Two-mode Dicke model of 20 + 20 qubits with a direct dipole coupling

Qubits with Pauli matrices X, Y, Z form groups of N = 20 and 20, and Σₛ sums over group s. They couple to two untruncated modes through q = a + a†, q′ = b + b† and yₛ = ΣₛXᵢ/√Nₛ. In units of a's quantum,
H = a†a + 4b†b + 0.125Σ₁Zᵢ + 2Σ₂Zᵢ + 0.2qy₁ + 0.3qy₂ + 0.2q′y₂ − 0.25y₁y₂.
Enclose the ground energy E over all spin sectors, and ⟨q²⟩.

Bounds are rounded outwards (lower ones down, upper ones up), and product states' energies are rounded up. Gaps come from the printed numbers.

With |A|² = A†A, a†a = |a − a†|²/4 + q²/4 − 1/2, so the commuting coordinates x = (q, q′, y₁, y₂) have the potential xᵀKx/4, with K = [1, 0, 0.4, 0.6; 0, 4, 0, 0.4; 0.4, 0, 0, −0.5; 0.6, 0.4, −0.5, 0]. The qubits' splittings are Δ = 0.25, 4. If each group were an oscillator (Holstein–Primakoff), the squared frequencies would be the eigenvalues of diag(1, 4, 0.25, 4)(K + diag(0, 0, 0.25, 4)), so z⁴ − 33.0625z³ + 285.7725z² − 242.38z − 3.5776 = 0 and z ≈ −0.0145, 0.966, 14.5, 17.7. A negative root means that ⟨X⟩ = 0 is unstable at large N, so there is no estimate. A product state with ⟨X⟩ = 0.594, 0.121, and each mode in its best Gaussian state, gives E ≤ −42.5606. Ritz's method on 19968 permutation-symmetric states about ⟨X⟩ = 0 gives E ≤ −42.6573, a gain of C ≈ 0.0967.

From below, subtract |A|²/4 for one operator A on each mode and each qubit, as if the ground state were a Gaussian in x.
For a: A = (a − a†) + 0.952q − 0.005q′ + 0.461y₁ + 0.124y₂. Its commutator leaves (0.952 − 1)/2 = −0.024.
For b: A = 2(b − b†) − 0.01q + 1.997q′ + 0.015y₁ + 0.101y₂. Its commutator leaves (3.994 − 4)/2 = −0.003.
For a qubit of group 1: A = −icY + 0.563(X − y₁/√20) + (0.181q + 0.003q′ + 0.162y₁ − 0.055y₂)/√20. Its own X has the weight 0.563 + (0.162 − 0.563)/20 = 0.54295, so c = 0.25/0.54295 ≈ 0.46045 makes the commutator supply 0.125Z. In the sum over the group, Σ(X − y/√N)² = N − y² and its cross terms cancel, so the group costs 20(c² + 0.563²)/4 ≤ 2.645.
For a qubit of group 2: A = −icY + 2.009(X − y₂/√20) + (0.246q + 0.1q′ − 0.275y₁ + 2y₂)/√20. Its own X has the weight 2.009 + (2 − 2.009)/20 = 2.00855, so c = 4/2.00855 ≈ 1.991486, and the cost is 20(c² + 2.009²)/4 ≤ 40.0105.
Let W's rows be the linear forms in x that end each A. What is left of K is
K + diag(0, 0, 0.563², 2.009²) − WᵀW = [0.000319, −0.000413, −0.000394, 0.000917; −0.000413, 0.001957, −0.000636, −0.000912; −0.000394, −0.000636, 0.002354, 0.000231; 0.000917, −0.000912, 0.000231, 0.007479].
That is positive semidefinite, with the nonzero pivots 3.2e-4, 0.0014, 9.4e-4, 0.0021, so E ≥ −0.024 − 0.003 − 2.645 − 40.0105 = −42.6825.

With more digits, and with parts of W left out:
restriction | lower bound | gap/C | time
no x in the modes' A (adiabatic) | −45.071 | 25 | 20 ms
W diagonal | −44.374 | 18 | 20 ms
no q or q′ in the qubits' A | −42.762 | 1.1 | 20 ms
no y in the modes' A | −42.986 | 3.4 | 20 ms
no restriction | −42.6748 | 0.18 | 20 ms

Re-optimized squares give H + 0.05q² ≥ −42.5717 and H − 0.05q² ≥ −42.8812. Subtracting E ≤ −42.6573 and dividing shows 1.712 ≤ ⟨q²⟩ ≤ 4.478 in the ground state, where a's vacuum has 1.

With one thing changed, and C taken afresh in each row:
change | product state's ⟨X⟩ | its energy | oscillator estimate | E | gap/C
mode–qubit couplings × 0.25 | 0, 0 | −42.500000 | −42.520699 | [−42.520581, −42.520566] | 7.3e-4
× 0.5 | 0, 0 | −42.500000 | −42.536730 | [−42.536342, −42.536287] | 0.0015
× 0.75 | 0, 0 | −42.50000 | −42.57178 | [−42.56936, −42.56887] | 0.0071
× 1.5 | 0.932, 0.295 | −43.940 | unstable | [−44.039, −44.002] | 0.60
× 2 | 0.983, 0.483 | −47.374 | unstable | [−47.486, −47.447] | 0.53
each N × 4 | 0.594, 0.121 | −170.242 | unstable | [−170.358, −170.318] | 0.53
each N × 20 | 0.594, 0.121 | −851.213 | unstable | [−851.329, −851.287] | 0.57